Exactly solvable pieces for the spin-1 Heisenberg model on the stacked triakis triangular lattice, J = (−1, −2/3, 1/2, 1)

Spins 1 sit on the infinite stacked triakis triangular lattice (identical layers directly above each other). Its 3D cell has three sites (A, B1, B2), and A(1,0,0) is A shifted by (1,0,0) cells. Each cell's twelve bonds form four symmetry classes:
class 1, J₁ = −1: A–A(1,0,0), A–A(0,1,0), A–A(1,−1,0) (in a layer, making sheets)
class 2, J₂ = −2/3: A–B1, A–B1(1,0,0), A–B1(0,1,0), A–B2, A–B2(−1,0,0), A–B2(0,−1,0) (in a layer, making sheets)
class 3, J₃ = 1/2: A–A(0,0,1) (between layers, making chains)
class 4, J₄ = 1: B1–B1(0,0,1), B2–B2(0,0,1) (between layers, making chains)
H = Σ J Sᵢ·Sⱼ counts each bond once, with ħ = 1. Bound the ground-state energy per site, e.

Decimal bounds are rounded outwards (lower ones down, upper ones up). Gaps and percentages come from the printed numbers.

Let cₖ be the mean of ⟨S·S⟩ over class k. The classes have 1, 2, 1/3 and 2/3 bonds per site, so e = −c₁ − (4/3)c₂ + (1/6)c₃ + (2/3)c₄. An operator inequality on a small piece, averaged over its symmetry copies, constrains c₁, c₂, c₃ and c₄ in any state. Minimizing e under such constraints gives a lower bound. A piece's sites are numbered as listed, and a sum of spins shares its letter with its quantum number.

Single bonds allow −2 ≤ c₁, c₂, c₃, c₄ ≤ 1, so e ≥ −4, with the optimum c = (1, 1, −2, −2).

Stars.
(a) On the two-arm star {A, A(0,0,1), A(0,0,−1)}, K = S₂+S₃ and T = S₁+K give S₁·K = (1/2)T(T+1) − (1/2)K(K+1) − 1, with minimum −3 at (K, T) = (2, 1) (next −2 at (1, 0), then −1 at (1, 1) and (2, 2)). Its two bonds of class 3 give 2c₃ ≥ −3, which the last optimum's −4 violates.
(b) The two-arm star {B1, B1(0,0,1), B1(0,0,−1)} has the levels of (a). Its two bonds of class 4 give 2c₄ ≥ −3, which the last optimum's −4 violates.
By c₁ ≤ 1, c₂ ≤ 1, (a) and (b), e = (−c₁) + (4/3)(−c₂) + (1/12)(2c₃) + (1/3)(2c₄) ≥ −1 − 4/3 − 1/4 − 1 = −43/12, now at c = (1, 1, −3/2, −3/2).

Simplices gain nothing, as c = (1, 1, −3/2, −3/2) still satisfies all 3 inequalities kept for these pieces, which aren't listed here.

Complete multipartite pieces gain nothing, as c = (1, 1, −3/2, −3/2) still satisfies all 7 inequalities kept for these pieces, which aren't listed here.

Pieces with weighted inner bonds gain nothing, as c = (1, 1, −3/2, −3/2) still satisfies all 93 inequalities kept for these pieces, which aren't listed here.

Trial states give upper bounds.
Put the whole cell up, reversing with each step along the third axis. Then 0 of 3, 0 of 6, 1 of 1 and 2 of 2 bonds are antiparallel, so c = (1, 1, −1, −1) and e ≤ −19/6 < −3.1666.
On each antiparallel bond of class 4, with i up and j down, now apply exp(−2iθ SˣᵢSʸⱼ), and write s = sin θ, u = cos θ. These gates commute, and a partner of spin S shortens a site's mean spin by u^(2S). Summing 2S over a site's partners gives m = 0 (A) and 4 (B1, B2). With g = uᵐ⁻¹, a gated bond's ⟨S·S⟩ is multiplied by gᵢgⱼ + s(gᵢ + gⱼ), and any other's by u^(2S) for each partner that its ends don't share:
  c₁ = 1
  c₂ = u⁴
  c₃ = −1
  c₄ = −u⁶ − 2su³
At s = 0.13, c ≈ (1, 0.9665, −1, −1.2036) and e ≤ −3.2577.

Each row keeps the pieces above it, except in the last column. Gaps run from the exact fractions above to the −3.2577 of the gated state, relative to its magnitude.
pieces added | inequalities kept for these pieces (the strongest for each left side) | e ≥ | gap | e ≥ from these and single bonds
single bonds | 8 | −4.0000 | 23% | −4.0000
stars | 22 | −3.5834 | 10% | −3.5834
simplices | 3 | −3.5834 | 10% | −4.0000
complete multipartite pieces | 7 | −3.5834 | 10% | −4.0000
pieces with weighted inner bonds | 93 | −3.5834 | 10% | −4.0000
Of the inequalities kept in all rows together, 123 aren't printed above, as no bound in the table needs them.

So −3.5834 ≤ e ≤ −3.2577. The gated state leaves slack 0 in c₁ ≤ 1, 0.0335 in c₂ ≤ 1, 1.0000 in (a) and 0.5928 in (b). Multiplied by 1, 4/3, 1/12 and 1/3, that is 0%, 13.7%, 25.6% and 60.7% of the gap of 0.3257. With e ≤ −3.2577, the inequalities above force c₁ ≥ 0.674; c₂ ≥ 0.755; −1.500 ≤ c₃ ≤ 0.454; −1.500 ≤ c₄ ≤ −1.011. Separable pairs have c₄ ≥ −1, so there are entangled bonds in class 4.